A particle in a polyomino of 21 squares

· · A · · · ·
· B C D · · ·
· E F G H I ·
J K L M N O P
Q R S T U · ·

A to U are unit squares. Bound the lowest eigenvalue λ of the continuum −∇² in the lettered region, with ψ = 0 on its walls. Then bound the probabilities of some well-occupied squares.

Bounds, including those on probabilities, are rounded outwards (lower ones down, upper ones up). Gaps and the probabilities' ranges come from the printed bounds.

Enlarging the region lowers λ, so the enclosing 7×5 box gives λ ≥ π²(1/49 + 1/25) ≥ 0.5962. Rounding it into a disc of the same area 21 also lowers it (Faber–Krahn), so λ ≥ 2.4048²π/21 ≥ 0.8651. Along a wall-to-wall chord of length ℓ, the kinetic energy is at least π²/ℓ² per unit probability. Summed over the axis-parallel chords through a point, 1/ℓ² is 1/49 + 1/25 = 74/1225 in L; 1/25 + 1/25 = 2/25 in F and S; 1/49 + 1/16 = 65/784 in K and M; 1/25 + 1/16 = 41/400 in E, G, R and T; 1/49 + 1/9 = 58/441 in N; 1/25 + 1/9 = 34/225 in C, H and U; and no less in A, B, D, I, J, O, P and Q. So λ ≥ 74π²/1225 ≥ 0.5962.

The inscribed 3×4 rectangle BCDEFGKLMRST gives λ ≤ 25π²/144 ≤ 1.714. A better trial state mixes the normalized ground states of four rectangles, each extended by zero: u₁ on BCDEFGKLMRST (3×4, level 1.714), u₂ on EFGHKLMNRSTU (4×3, level 1.714), u₃ on EFGHIKLMNO (5×2, level 2.863) and u₄ on JKLMNQRSTU (5×2, level 2.863). Where they overlap, (∫uᵢuⱼ, ∫∇uᵢ·∇uⱼ) is (0.794, 0.980) for u₁u₂; (0.622, 0.630) for u₁u₃; (0.543, 0.550) for u₁u₄; (0.753, 1.13) for u₂u₃ and u₂u₄; (0.265, −0.597) for u₃u₄. These are rounded to the safe side, and ψ = 10u₁ + 4u₂ + 5u₃ + 5u₄ has ∫ψ² ≥ 419.51 and ∫|∇ψ|² ≤ 598.924, so λ ≤ 1.428.

Hersch's method gives each shared edge its own number p, and adds p∫ψ² over that edge to the energy on one side and −p∫ψ² on the other, which changes nothing in total. Each square then separates into intervals with these Robin coefficients at their ends (∞ at walls), and λ is at least the lowest square's level. The table gives each interval's two coefficients and its ground state, with rounded constants and coordinates measured within the square, and adds up the exact levels, each rounded down.

square | x ends: ground state | y ends: ground state | level ≥
A | (∞, ∞): sin(πx) | (−2.96, ∞): sinh(2.94(1−y)) | 9.869 − 8.665 = 1.204
B | (∞, −0.92): sin(0.486x) | (−0.67, ∞): sin(0.963(1−y)) | 0.236 + 0.927 = 1.163
C | (0.92, 0.38): cos(1.06x − 0.72) | (−0.73, 2.96): sin(0.199(1−y) + 0.067) | 1.122 + 0.039 = 1.161
D | (−0.38, ∞): sin(1.28(1−x)) | (−1.16, ∞): sinh(0.704(1−y)) | 1.645 − 0.496 = 1.149
E | (∞, −0.6): sin(1.05x) | (−0.36, 0.67): sin(0.250(1−y) + 0.36) | 1.108 + 0.062 = 1.170
F | (0.6, 0.14): cos(0.809x − 0.64) | (−0.07, 0.73): cos(0.704y + 0.099) | 0.654 + 0.495 = 1.149
G | (−0.14, 0.93): cos(0.720x + 0.19) | (−0.14, 1.16): cos(0.795y + 0.17) | 0.518 + 0.632 = 1.150
H | (−0.93, 1): sinh(0.917(1−x) + 1.6) | (−0.22, ∞): sin(1.42(1−y)) | −0.842 + 2.007 = 1.165
I | (−1, ∞): (1−x) | (−0.58, ∞): sin(1.08(1−y)) | 1.159
J | (∞, −1.7): sinh(1.55x) | (0.63, ∞): sin(1.89(1−y)) | −2.418 + 3.580 = 1.162
K | (1.7, −0.5): sin(0.499x + 0.29) | (0.64, 0.36): cos(0.953y − 0.59) | 0.248 + 0.907 = 1.155
L | (0.5, 0.05): cos(0.695x − 0.62) | (0.73, 0.07): cos(0.816y − 0.73) | 0.483 + 0.665 = 1.148
M | (−0.05, 0.54): cos(0.630x + 0.079) | (0.74, 0.14): cos(0.867y − 0.71) | 0.396 + 0.751 = 1.147
N | (−0.54, 1.58): sin(0.372(1−x) + 0.23) | (1.04, 0.22): cos(1.01y − 0.80) | 0.138 + 1.025 = 1.163
O | (−1.58, 2.96): sinh(1.53(1−x) + 0.57) | (∞, 0.58): sin(1.87y) | −2.354 + 3.501 = 1.147
P | (−2.96, ∞): sinh(2.94(1−x)) | (∞, ∞): sin(πy) | −8.665 + 9.869 = 1.204
Q | (∞, −0.96): sin(0.345x) | (∞, −0.63): sin(1.02y) | 0.119 + 1.031 = 1.150
R | (0.96, −0.4): sin(0.385x + 0.38) | (∞, −0.64): sin(1.00y) | 0.148 + 1.005 = 1.153
S | (0.4, 0.03): cos(0.621x − 0.57) | (∞, −0.73): sin(0.876y) | 0.385 + 0.767 = 1.152
T | (−0.03, 0.53): cos(0.643x + 0.047) | (∞, −0.74): sin(0.861y) | 0.413 + 0.740 = 1.153
U | (−0.53, ∞): sin(1.13(1−x)) | (∞, −1.04): sinh(0.348y) | 1.284 − 0.121 = 1.163

Hence λ ≥ 1.147, set by M and O. Subdividing tightens this. Each row below uses the optimal p on its grid for the lower bound, and Rayleigh–Ritz with piecewise biquadratic functions for the upper one. Graded parts grow as 1:3:5:… from both ends.

parts per side | numbers p | functions | lower | upper | gap/upper | time
1 | 30 | 61 | 1.153 | 1.224 | 5.8% | 7 ms
2 equal | 144 | 289 | 1.179 | 1.217 | 3.1% | 20 ms
4 equal | 624 | 1249 | 1.196 | 1.214 | 1.5% | 50 ms
8 equal | 2592 | 5185 | 1.2047 | 1.2123 | 0.63% | 0.2 s
8 graded | 2592 | 5185 | 1.2077 | 1.2117 | 0.33% | 0.2 s
16 graded | 10560 | 21121 | 1.2103 | 1.2116 | 0.11% | 1.3 s

The certificate's 1.147 closes 81% of the gap between Faber–Krahn's 0.8651 and the upper bound 1.2116.

Add a potential ±v where the ground state has probability P. As a trial state it gives λ(±v) ≤ λ ± vP, so with λ ≤ 1.2116, Hersch's lower bounds on λ(+v) and λ(−v) confine P.

place | v | λ(+v) ≥ | λ(−v) ≥ | proved range of P | best trial state
L | 0.2 | 1.2452 | 1.1722 | 16.8% to 19.7% | 18.3%
M | 0.2 | 1.2414 | 1.1759 | 14.9% to 17.9% | 16.4%
F | 0.2 | 1.2400 | 1.1772 | 14.2% to 17.2% | 15.7%
G | 0.2 | 1.2325 | 1.1853 | 10.4% to 13.2% | 11.8%